Bound states of a waveguide link with two leads

· · · A · ·
· · B C D E
· · F · · ·
· G H I J ·
← K L · · ·
· · ↓ · · ·

A to L are unit squares. Each arrow continues its row or column to infinity. With hard walls, bound the eigenvalues λₙ of −∇² below the continuum.

Bounds are rounded outwards (lower ones down, upper ones up). Gaps and binding energies come from the printed numbers.

The leads are 1 wide, so the continuum's edge is π² = 9.869604. Hersch's method gives each shared border its own number p, and adds p∫ψ² over that border to the energy on one side and −p∫ψ² on the other, which changes nothing in total. Each piece then separates into intervals with these Robin coefficients at their ends (∞ at walls), and λ₁ is at least the lowest piece's level. The table gives each interval's two coefficients and its ground state, with rounded constants and coordinates measured within the piece, and adds up the exact levels, each rounded down.

piece | x ends: ground state | y ends: ground state | level ≥
A | (∞, ∞): sin(πx) | (−2.5, ∞): sinh(2.46(1−y)) | 9.86 − 6.08 = 3.78
B | (∞, 1.4): sin(2.15x) | (−1.3, ∞): sinh(0.978(1−y)) | 4.61 − 0.96 = 3.65
C | (−1.4, 2.4): sinh(1.35(1−x) + 0.64) | (∞, 2.5): sin(2.38y) | −1.82 + 5.66 = 3.84
D | (−2.4, 2.5): sinh(2.40(1−x) + 1.9) | (∞, ∞): sin(πy) | −5.76 + 9.86 = 4.10
E | (−2.5, ∞): sinh(2.46(1−x)) | (∞, ∞): sin(πy) | −6.08 + 9.86 = 3.78
F | (∞, ∞): sin(πx) | (−2.4, 1.3): cosh(2.41(1−y) + 0.60) | 9.86 − 5.82 = 4.04
G | (∞, −0.4): sin(1.26x) | (−0.2, ∞): sin(1.43(1−y)) | 1.59 + 2.05 = 3.64
H | (0.4, 2.4): sin(1.35(1−x) + 0.51) | (0.4, 2.4): sin(1.35(1−y) + 0.51) | 1.81 + 1.81 = 3.62
I | (−2.4, 2.5): sinh(2.40(1−x) + 1.9) | (∞, ∞): sin(πy) | −5.76 + 9.86 = 4.10
J | (−2.5, ∞): sinh(2.46(1−x)) | (∞, ∞): sin(πy) | −6.08 + 9.86 = 3.78
K | (2.49, −0.3): sin(0.902x + 0.35) | (∞, 0.2): sin(1.69y) | 0.81 + 2.85 = 3.66
L | (0.3, ∞): sin(1.74(1−x)) | (2.49, −0.4): sin(0.796y + 0.31) | 3.03 + 0.63 = 3.66

The leads at K and L, with p = −2.49, have π² − 2.49² ≥ 3.66. So λ₁ ≥ 3.62.

Cutting off a lead 1.5 widths down with a Robin wall of coefficient κ leaves a tail that costs at least its threshold minus κ². So λₙ is at least the smaller of that and the cut region's n-th level, which finite elements bound by Lehmann–Goerisch. The same functions, with tails that decay at the rate κ, give upper bounds. Binding is the edge minus the upper bound.

n | κ | lower | upper | binding/edge | gap/binding
1 | 2.416 | 4.02871 | 4.02875 | 59.2% | 0.00068%
2 | 1.483 | 7.66783 | 7.66801 | 22.3% | 0.0082%
3 | 1.344 | 8.06035 | 8.06055 | 18.3% | 0.011%
4 | 0.4624 | 9.65535 | 9.65570 | 2.17% | 0.16%

Neumann cuts at the arrows' tails leave level 5 at or above 10.54, so exactly four levels lie below the edge. The maps give the trial probabilities in percent (uncertified), with the sign of ψ, or ± where both signs matter.

n = 1, with 1% in the leads:
 ·  · <1  ·  ·
 · <1 <1 <1 <1
 ·  1  ·  ·  ·
19 32  1 <1  ·
22 24  ·  ·  ·

n = 2, with 1% in the leads:
  ·   ·  +9   ·   ·
  · +20 +47  +6  <1
  ·  +7   ·   ·   ·
 <1  +5  +1  <1   ·
 −3  −1   ·   ·   ·

n = 3, with 5% in the leads:
  ·   ·  −2   ·   ·
  ·  −1 −10  −2  <1
  ·  +7   ·   ·   ·
 ±3 +34  +9  <1   ·
−22  ±5   ·   ·   ·

n = 4, with 49% in the leads:
  ·   ·  <1   ·   ·
  ·  <1  <1  <1  <1
  ·  −1   ·   ·   ·
−10  ±2  <1  <1   ·
±10 +28   ·   ·   ·